Anticommuting sets for eight Majorana fermions with nine couplings

The γᵢ are Hermitian, with γᵢγⱼ + γⱼγᵢ = 2δᵢⱼ, and act on 16 states, of both fermion parities. A string is a Hermitian product such as iγ₁γ₂, and squares to 1. Enclose the lowest eigenvalue E₀ of
  (a) H = iγ₃γ₈ + iγ₆γ₇ + γ₁γ₃γ₅γ₆ + γ₁γ₅γ₆γ₇ + γ₂γ₃γ₄γ₅ − γ₂γ₃γ₄γ₇ + γ₂γ₃γ₄γ₈ + γ₂γ₃γ₅γ₆ − γ₂γ₃γ₅γ₈
  (b) H = −3iγ₃γ₈ + 2iγ₆γ₇ + 3γ₁γ₃γ₅γ₆ − 2γ₁γ₅γ₆γ₇ − γ₂γ₃γ₄γ₅ + 3γ₂γ₃γ₄γ₇ − γ₂γ₃γ₄γ₈ − γ₂γ₃γ₅γ₆ − 3γ₂γ₃γ₅γ₈

Bounds are rounded outwards (lower ones down, upper ones up). Percentages come from the rounded numbers as printed.

(a) Giving each term its own lowest eigenvalue, E₀ ≥ −9. These terms anticommute:
  iγ₃γ₈ with γ₁γ₃γ₅γ₆, γ₂γ₃γ₄γ₅, γ₂γ₃γ₄γ₇, γ₂γ₃γ₅γ₆
  iγ₆γ₇ with γ₁γ₃γ₅γ₆, γ₂γ₃γ₄γ₇, γ₂γ₃γ₅γ₆
  γ₁γ₃γ₅γ₆ with γ₁γ₅γ₆γ₇, γ₂γ₃γ₄γ₇, γ₂γ₃γ₄γ₈, γ₂γ₃γ₅γ₆
  γ₁γ₅γ₆γ₇ with γ₂γ₃γ₄γ₅, γ₂γ₃γ₄γ₇, γ₂γ₃γ₅γ₈
  γ₂γ₃γ₄γ₅ with γ₂γ₃γ₄γ₇, γ₂γ₃γ₄γ₈, γ₂γ₃γ₅γ₆, γ₂γ₃γ₅γ₈
  γ₂γ₃γ₄γ₇ with γ₂γ₃γ₄γ₈
  γ₂γ₃γ₄γ₈ with γ₂γ₃γ₅γ₈
  γ₂γ₃γ₅γ₆ with γ₂γ₃γ₅γ₈
A sum Σ aP of mutually anticommuting strings squares to Σ a², so it is at least −√(Σ a²). Splitting the terms into such groups,
  γ₂γ₃γ₄γ₅ + γ₂γ₃γ₅γ₆ + iγ₃γ₈ ≥ −√(1 + 1 + 1) = −√3
  γ₁γ₃γ₅γ₆ − γ₂γ₃γ₄γ₇ + iγ₆γ₇ ≥ −√(1 + 1 + 1) = −√3
  γ₂γ₃γ₄γ₈ − γ₂γ₃γ₅γ₈ ≥ −√(1 + 1) = −√2
  γ₁γ₅γ₆γ₇ ≥ −1
and E₀ ≥ −1 − √2 − 2√3 ≥ −5.8784.

Putting a = ⟨P⟩ gives Σ⟨P⟩² ≤ 1 on any such set. These inequalities can be added with weights, even where the sets overlap. The weighted sets
  3 × {iγ₆γ₇, γ₁γ₃γ₅γ₆, γ₂γ₃γ₅γ₆}
  2 × {γ₁γ₃γ₅γ₆, γ₁γ₅γ₆γ₇, γ₂γ₃γ₄γ₇}
  2 × {iγ₃γ₈, γ₂γ₃γ₄γ₅, γ₂γ₃γ₄γ₇}
  1 × {iγ₃γ₈, γ₁γ₃γ₅γ₆, γ₂γ₃γ₅γ₆}
  3 × {γ₂γ₃γ₄γ₅, γ₂γ₃γ₄γ₈, γ₂γ₃γ₅γ₈}
  1 × {γ₁γ₅γ₆γ₇, γ₂γ₃γ₄γ₅, γ₂γ₃γ₅γ₈}
add up to 3⟨iγ₃γ₈⟩² + 3⟨iγ₆γ₇⟩² + 6⟨γ₁γ₃γ₅γ₆⟩² + 3⟨γ₁γ₅γ₆γ₇⟩² + 6⟨γ₂γ₃γ₄γ₅⟩² + 4⟨γ₂γ₃γ₄γ₇⟩² + 3⟨γ₂γ₃γ₄γ₈⟩² + 4⟨γ₂γ₃γ₅γ₆⟩² + 4⟨γ₂γ₃γ₅γ₈⟩² ≤ 12. By Cauchy–Schwarz, with each squared coupling divided by its coefficient in that sum,
  ⟨H⟩² ≤ 12·(1/3 + 1/3 + 1/6 + 1/3 + 1/6 + 1/4 + 1/3 + 1/4 + 1/4) = 29,
so E₀ ≥ −√29 ≥ −5.3852.

For an upper bound, start from the state with iγ₂γ₄ = 1, iγ₁γ₅ = iγ₆γ₇ = iγ₃γ₈ = −1. With c = cos θ and s = sin θ, U = exp(iθG/2) has U†PU = cP + i·sPG if P anticommutes with G. Apply U in turn for
  G = iγ₄γ₅, c₁ = 15/17, s₁ = −8/17
  G = iγ₃γ₇, c₂ = 24/25, s₂ = −7/25
  G = γ₂γ₄γ₅γ₈, c₃ = 24/25, s₃ = 7/25
  G = γ₂γ₄γ₇γ₈, c₄ = 24/25, s₄ = −7/25
Only products of the fixed strings have nonzero means in the starting state, so ⟨iγ₃γ₈⟩ = −c₂c₃c₄ = −13824/15625, ⟨iγ₆γ₇⟩ = −c₂c₄ = −576/625, ⟨γ₁γ₃γ₅γ₆⟩ = c₁s₂c₃ = −504/2125, ⟨γ₁γ₅γ₆γ₇⟩ = ⟨γ₂γ₃γ₄γ₈⟩ = −c₁c₂c₃c₄ = −41472/53125, ⟨γ₂γ₃γ₄γ₅⟩ = −c₂s₃ = −168/625, ⟨γ₂γ₃γ₄γ₇⟩ = −c₂c₃s₄ = 4032/15625, ⟨γ₂γ₃γ₅γ₆⟩ = −s₁s₂c₄ = −1344/10625, ⟨γ₂γ₃γ₅γ₈⟩ = −s₁c₂c₃ = 4608/10625. This gives ⟨H⟩ = −13824/15625 − 576/625 − 504/2125 − 41472/53125 − 168/625 − 4032/15625 − 41472/53125 − 1344/10625 − 4608/10625 ≤ −4.6918.

Hence −5.3852 ≤ E₀ ≤ −4.6918, a gap of 15% of the trial energy's depth below the spectrum's mean (at 0). Numerically (uncertified) E₀ ≈ −4.8157, so the lower bound has 82% of the slack. In the numerical ground state the sets have Σ⟨P⟩² ≈ 0.88, 0.77, 0.86, 0.84, 0.87, 0.87. Equality in the bound would need, among other things, ⟨γ₂γ₃γ₄γ₇⟩ ≈ 0.56, ⟨γ₂γ₃γ₅γ₆⟩ ≈ −0.56 and ⟨γ₂γ₃γ₅γ₈⟩ ≈ 0.56, where that state has 0.30, −0.35 and 0.36.

(b) Term by term, E₀ ≥ −19. Grouping the terms,
  −γ₂γ₃γ₄γ₅ − 2γ₁γ₅γ₆γ₇ − 3γ₂γ₃γ₅γ₈ ≥ −√(1 + 4 + 9) = −√14
  3γ₁γ₃γ₅γ₆ + 3γ₂γ₃γ₄γ₇ − 3iγ₃γ₈ ≥ −√(9 + 9 + 9) = −3√3
  −γ₂γ₃γ₅γ₆ + 2iγ₆γ₇ ≥ −√(1 + 4) = −√5
  −γ₂γ₃γ₄γ₈ ≥ −1
and E₀ ≥ −1 − 3√3 − √5 − √14 ≥ −12.1739.

The weighted sets
  1 × {iγ₆γ₇, γ₁γ₃γ₅γ₆, γ₂γ₃γ₅γ₆}
  1 × {iγ₆γ₇, γ₁γ₃γ₅γ₆, γ₂γ₃γ₄γ₇}
  3 × {iγ₃γ₈, γ₁γ₃γ₅γ₆, γ₂γ₃γ₄γ₇}
  1 × {γ₂γ₃γ₄γ₅, γ₂γ₃γ₄γ₈, γ₂γ₃γ₅γ₈}
  2 × {γ₁γ₅γ₆γ₇, γ₂γ₃γ₄γ₅, γ₂γ₃γ₅γ₈}
add up to 3⟨iγ₃γ₈⟩² + 2⟨iγ₆γ₇⟩² + 5⟨γ₁γ₃γ₅γ₆⟩² + 2⟨γ₁γ₅γ₆γ₇⟩² + 3⟨γ₂γ₃γ₄γ₅⟩² + 4⟨γ₂γ₃γ₄γ₇⟩² + ⟨γ₂γ₃γ₄γ₈⟩² + ⟨γ₂γ₃γ₅γ₆⟩² + 3⟨γ₂γ₃γ₅γ₈⟩² ≤ 8. By Cauchy–Schwarz,
  ⟨H⟩² ≤ 8·(9/3 + 4/2 + 9/5 + 4/2 + 1/3 + 9/4 + 1 + 1 + 9/3) = 1966/15,
so E₀ ≥ −11.4485.

For an upper bound, start from the uniform mixture with iγ₂γ₅ = iγ₃γ₈ = 1, iγ₆γ₇ = −1. Apply U in turn for
  G = γ₁γ₅γ₆γ₈, c₁ = 15/17, s₁ = −8/17
  G = γ₂γ₄γ₇γ₈, c₂ = 15/17, s₂ = −8/17
  G = iγ₁γ₂γ₃γ₆γ₇γ₈, c₃ = 12/13, s₃ = −5/13
Then ⟨iγ₃γ₈⟩ = c₁c₂ = 225/289, ⟨iγ₆γ₇⟩ = −c₁c₂ = −225/289, ⟨γ₁γ₃γ₅γ₆⟩ = s₁c₃ = −96/221, ⟨γ₁γ₅γ₆γ₇⟩ = −s₃ = 5/13, ⟨γ₂γ₃γ₄γ₅⟩ = ⟨γ₂γ₃γ₄γ₈⟩ = 0, ⟨γ₂γ₃γ₄γ₇⟩ = c₁s₂c₃ = −1440/3757, ⟨γ₂γ₃γ₅γ₆⟩ = s₁s₃ = 40/221, ⟨γ₂γ₃γ₅γ₈⟩ = c₃ = 12/13. This gives ⟨H⟩ = −3·(225/289) + 2·(−225/289) + 3·(−96/221) − 2·(5/13) + 3·(−1440/3757) − 40/221 − 3·(12/13) ≤ −10.0652.

Hence −11.4485 ≤ E₀ ≤ −10.0652, a gap of 14% of the trial energy's depth below the spectrum's mean (at 0). Numerically E₀ ≈ −10.7687, so the upper bound has 51% of the slack. In the ground state the sets have Σ⟨P⟩² ≈ 0.85, 0.94, 0.93, 0.95, 0.95. Equality in the bound would need, among other things, ⟨γ₂γ₃γ₅γ₆⟩ ≈ 0.70, ⟨γ₂γ₃γ₄γ₇⟩ ≈ −0.52 and ⟨γ₁γ₅γ₆γ₇⟩ ≈ 0.70, where that state has 0.25, −0.38 and 0.59.